Free energy of the Ising antiferromagnet in a field on the honeycomb lattice

The infinite honeycomb lattice has sites A and B in each cell (x,y). The bonds are A–B, A–B(−1,0), A–B(0,−1) and their translates, where a bare letter means cell 0. Each site has a spin + or −, and δᵢⱼ is 1 for equal spins and 0 otherwise, while uᵢ is 1 for + and 0 for −. The Boltzmann weight has a factor (2/5)^δᵢⱼ for each bond and 2^uᵢ for each site. Up to a shift of the energy's zero, that is H = −ΣJσᵢσⱼ − hΣσᵢ with βJ = −0.458 and βh = 0.347. Z sums these weights on a box of N sites with free boundaries. Bound p = lim (ln Z)/N, which is −βf per site.

Bounds are rounded outwards (lower ones down, upper ones up). Gaps and percentages come from the printed numbers.

Give the states +, − independent probabilities (12/13, 1/13) on A; (1/6, 5/6) on B. By Gibbs–Bogoliubov, p is at least any state's entropy plus its mean log weight, here 0.36088 + (17/52) ln(2/5) + (85/156) ln 2, so p ≥ 0.4389.

Order the sites by y, then x, then letter, and write the weight as a product of one factor W per site, which depends on that site and on a few earlier ones, its shield. Summing over the last site turns its W into a number R(shield), and so on backwards, so each site multiplies Z by between min R and max R. Moving a positive factor from some sites in one W to their translates in another leaves p unchanged, and can make R more even. Each site is numbered 0, and its shield 1, 2, … is the first k of its list, but always includes those before the semicolon, with which it interacts.
A: B(−1,0), B(0,−1); B(1,−1), B(2,−1), B(3,−1), B(−2,0), B(4,−1), B(−3,0), B(5,−1), B(−4,0)
B: A; B(1,−1), B(−1,0), B(2,−1), B(3,−1), B(−2,0), B(4,−1), B(−3,0), B(5,−1), B(−4,0)

With nothing moved, only the sites that interact with site 0 matter.
A: W = (2/5)^(δ₀₁ + δ₀₂) · 2^u₀, so R(++) = 8/25 + 1 = 33/25, R(+−) = R(−+) = 4/5 + 2/5 = 6/5, R(−−) = 2 + 4/25 = 54/25.
B: W = (2/5)^δ₀₁ · 2^u₀, so R(+) = 4/5 + 1 = 9/5, R(−) = 2 + 2/5 = 12/5.
Hence 6/5 × 9/5 ≤ e^(2p) ≤ 54/25 × 12/5, and 0.385 ≤ p ≤ 0.823.

At k = 1, move factors from 1 of A to 0 of B; 2 of A to 0 of B and 1 of B to 0 of A.
A: W = (2/5)^(δ₀₁ + δ₀₂) · 2^u₀ · (11/9)^(u₁ + u₂) · (8/9)^u₀, so R(++) = 0.425 + 1.494 = 1.919, R(+−) = R(−+) = 0.869 + 0.489 = 1.358, R(−−) = 1.778 + 0.160 = 1.938.
B: W = (2/5)^δ₀₁ · 2^u₀ · (9/11)^(2u₀) · (9/8)^u₁, so R(+) = 0.602 + 1.125 = 1.727, R(−) = 1.339 + 0.400 = 1.739.
Hence, rounding outwards, 1.358 × 1.727 ≤ e^(2p) ≤ 1.938 × 1.739, and 0.426 ≤ p ≤ 0.608.

At k = 2, move factors from 1,2 of A to 0,2 of B; 1 of A to 0 of B; 2 of A to 0 of B; 1 of B to 0 of A and 2 of B to 0 of B.
A: W = (2/5)^(δ₀₁ + δ₀₂) · 2^u₀ · (19/27)^δ₁₂ · (17/14)^(u₁ + u₂) · (19/22)^u₀, so R(++) = 0.2868 + 1.0376 ≈ 1.324, R(+−) = R(−+) = 0.839 + 0.486 = 1.325, R(−−) = 1.215 + 0.113 = 1.328.
B: W = (2/5)^δ₀₁ · 2^u₀ · (27/19)^δ₀₂ · (14/17)^(2u₀) · (22/19)^u₁ · (20/19)^(u₀ − u₂), so R(++) = 0.893 + 1.100 = 1.993, R(+−) = 0.6613 + 1.6454 ≈ 2.307, R(−+) = 1.928 + 0.380 = 2.308, R(−−) = 1.428 + 0.568 = 1.996.
Hence, rounding outwards, 1.324 × 1.992 ≤ e^(2p) ≤ 1.329 × 2.308, and 0.484 ≤ p ≤ 0.561.

At k = 3, move factors from 1,2 of A to 0,2 of B; 1,2 of B to 0,3 of A; 1 of A to 0 of B; 2 of A to 0 of B; 1 of B to 0 of A and 2 of B to 0 of B.
A: W = (2/5)^(δ₀₁ + δ₀₂) · 2^u₀ · (11/15)^δ₁₂ · (15/17)^δ₀₃ · (16/13)^(u₁ + u₂) · (7/8)^u₀, so R(+++) = 0.274 + 1.111 = 1.385, R(++−) = 0.311 + 0.980 = 1.291, R(+−+) = R(−++) = 0.760 + 0.492 = 1.252, R(+−−) = R(−+−) = 0.862 + 0.434 = 1.296, R(−−+) = 1.1324 + 0.1173 ≈ 1.250, R(−−−) = 1.283 + 0.104 = 1.387.
B: W = (2/5)^δ₀₁ · 2^u₀ · (15/11)^δ₀₂ · (17/15)^δ₁₂ · (13/16)^(2u₀) · (8/7)^u₁ · (25/24)^(u₀ − u₂), so R(+++) = R(++−) = 0.933 + 1.243 = 2.176, R(+−+) = R(+−−) = 0.629 + 1.558 = 2.187, R(−++) = R(−+−) = 1.800 + 0.384 = 2.184, R(−−+) = R(−−−) = 1.559 + 0.618 = 2.177.
Hence, rounding outwards, 1.249 × 2.176 ≤ e^(2p) ≤ 1.387 × 2.188, and 0.499 ≤ p ≤ 0.556.

Next, arbitrary moved factors are optimized for each side separately, the lower one by a local search. The upper bound is then the Markov entropy decomposition, which replaces the entropy per site by that of a site given its shield. Gaps are relative to Δ = p − 0.3525, the gain over uniformly random states, which is 0.174 at the midpoint of the best bounds.
k | shield states | p ≥ | p ≤ | gap/Δ | time
1 | 6 | 0.487 | 0.603 | 67% | 0.1 s
2 | 8 | 0.500 | 0.553 | 30% | 0.1 s
3 | 16 | 0.515 | 0.541 | 15% | 0.1 s
4 | 32 | 0.5227 | 0.5292 | 3.7% | 0.2 s
6 | 128 | 0.5253 | 0.5269 | 0.92% | 0.2 s
8 | 512 | 0.52591 | 0.52630 | 0.22% | 0.6 s
10 | 2,048 | 0.52605 | 0.52616 | 0.063% | 11 s

Adding B(2,−1) for A and B(2,−1) for B at k = 4 divides the gap by 4.0, while adding B(1,−1) for A and B(−1,0) for B at k = 3 removes 51% of it. The Bethe approximation, 0.5233, lies 1.6% of Δ below the best lower bound. At k = 8, the upper bound is 0.823 with nothing moved, 0.6030 with one-site factors, 0.52882 with pairs, 0.52640 with triples, 0.52631 with four-site factors and 0.52630 with all.

The local distribution that attains the k = 10 upper bound has, uncertified, ⟨δᵢⱼ⟩ = 0.287 and ⟨uᵢ⟩ = 0.552, against 0.218 and 0.545 in the product state. With the weight 2^(uᵢ) changed to w^(uᵢ), the bounds on p are these.
w | product state ≥ | k = 8 ≥ | k = 8 ≤
5/4 | 0.190 | 0.27472 | 0.27524
3/2 | 0.285 | 0.37017 | 0.37066
5/3 | 0.340 | 0.42648 | 0.42693
2 | 0.438 | 0.52591 | 0.52630
5/2 | 0.562 | 0.65111 | 0.65142
3 | 0.665 | 0.75633 | 0.75657
5 | 0.971 | 1.065676 | 1.065764